A donor in a flat parabolic dot and a perpendicular magnetic field

The confinement has ω_x = 1 and ω_y = 4, and B = 3 lies along z. In effective atomic units and without spin, H = ½(p + A)² + ½x² + 8y² − 1/r, with A = (−2.4y, 0.6x). Enclose E, the lowest level with odd parity under (x, y) → (−x, −y), in the 2D continuum.

Bounds, including intermediate ones, are rounded outwards (lower ones down, upper ones up). Gaps and percentages come from the printed numbers.

Expanded, H = H₀ − 1/r with H₀ = ½p² + 0.68x² + 10.88y² + 0.6x p_y − 2.4y p_x. Its normal modes have Ω⁴ − 26Ω² + 16 = 0, or Ω = 0.7942 and 5.037, with one quantum of 0.7942 for the odd parity. So its spectrum in the sector starts at E₀ ≈ 3.710.

By the diamagnetic inequality, 0.37(p + A)² − 1/r ≥ −2/0.74. The rest of H is at least 1.807, so E ≥ −0.896. Giving 0.14p² to the attraction puts its level n = 3/2 at −(2/9)/0.28. Then H₀ − 0.14p² has Ω⁴ − 19.5264Ω² + 6.1345 = 0, or Ω = 0.5651 and 4.383, with one quantum of 0.5651 for the odd parity, so it's at least 3.039. Together, E ≥ 2.245. From above, the trial function r e^(−λr) with n, m = 3/2, −1 has ⟨H⟩ = 0.5λ² − (2/3)λ − 1.5 + 28.9/λ², and λ = 2.9 gives E ≤ 4.209.

To prove E ≥ ε, show that H − ε has no negative eigenvalue. For a share t of the kinetic energy, write H − ε = [t(p² + λ²)/2 − 1/r] + W. The bracket is diagonal in the Sturmians, which are Coulomb functions with the common exponent λ and ⟨1/r⟩ = 1. Its entries are tλn − 1, with n = radial nodes + |m| + ½, so only the first few are negative. If W ≥ 0, then W ≥ WP(PWP)⁻¹PW for any projector P (Aronszajn), and with P on a few Sturmians that leaves a finite matrix.

Now P takes all Sturmians with n ≤ N. The upper bound is Rayleigh–Ritz's in the same shells, with its own λ, and both are checked in interval arithmetic.
N | functions | λ | t | lower | upper | gap/binding | seconds, given λ
3/2 | 2 | 3.5 | 0.162 | 2.34 | 3.6 | 1.0 | 0.02
5/2 | 4 | 2.7 | 0.22 | 2.383 | 3.05 | 0.53 | 0.01
7/2 | 8 | 4 | 0.127 | 2.404 | 2.64 | 0.19 | 0.02
11/2 | 18 | 4 | 0.1235 | 2.440 | 2.475 | 0.028 | 0.03
15/2 | 32 | 5 | 0.08535 | 2.4508 | 2.4573 | 0.0052 | 0.03
21/2 | 60 | 5 | 0.08517 | 2.45345 | 2.45395 | 4.0e-4 | 0.05
29/2 | 112 | 6 | 0.06207 | 2.453722 | 2.4537392 | 1.4e-5 | 0.1
41/2 | 220 | 8 | 0.0367 | 2.45373537 | 2.45373555 | 1.4e-7 | 0.3
With E₀ ≈ 3.709631551, the binding energy obeys 1.25589600 ≤ E₀ − E ≤ 1.25589619, and relative gaps use its lower end. The earlier lower bounds fall short of the best upper one by 267% (diamagnetic inequality) and 17% (shared kinetic energy). For a host like ZnSe (mass 0.16, permittivity 9) the energy unit is 53.8 meV, so this level lies about 67.6 meV below E₀ at 223 T.

Keeping only the lowest angular momenta, at N = 29/2 and the same λ, with t searched afresh:
max abs(m) | its weight in ψ at N = 41/2 (uncertified) | lower | upper
1 | 0.9227 | 2.374 | 2.86
3 | 0.0701 | 2.434 | 2.521
5 | 0.0065 | 2.4490 | 2.464
7 | 6.2e-4 | 2.45284 | 2.4552
9 | 6.2e-5 | 2.45355 | 2.45392

The best Ritz function's moments (uncertified), with the first trial's in brackets, are ⟨1/r⟩ ≈ 1.39 (1.93), ⟨x²⟩ ≈ 0.809 (0.297), ⟨y²⟩ ≈ 0.131 (0.297) and ⟨L_z⟩ ≈ −0.637 (−1.00).

Varying B:
B | E₀ | binding at least | at most
1.05 | 3.520 | 1.1298 | 1.1299
2.1 | 3.592 | 1.1890 | 1.1891
3 | 3.710 | 1.2558 | 1.2559
4.2 | 3.949 | 1.3570 | 1.3571

The sector's lowest level of H + gy² is concave in g, and its slope is the mean ⟨y²⟩. So the chords between lower bounds at ±g and E ≤ 2.45373555 enclose that mean.
g | lower at g | lower at −g | mean ≥ | ≤
0.1 | 2.46677736 | 2.44059915 | 0.13041 | 0.13137
0.01 | 2.45504377 | 2.45242602 | 0.13082 | 0.13096
0.002 | 2.45399712 | 2.45347357 | 0.13078 | 0.13099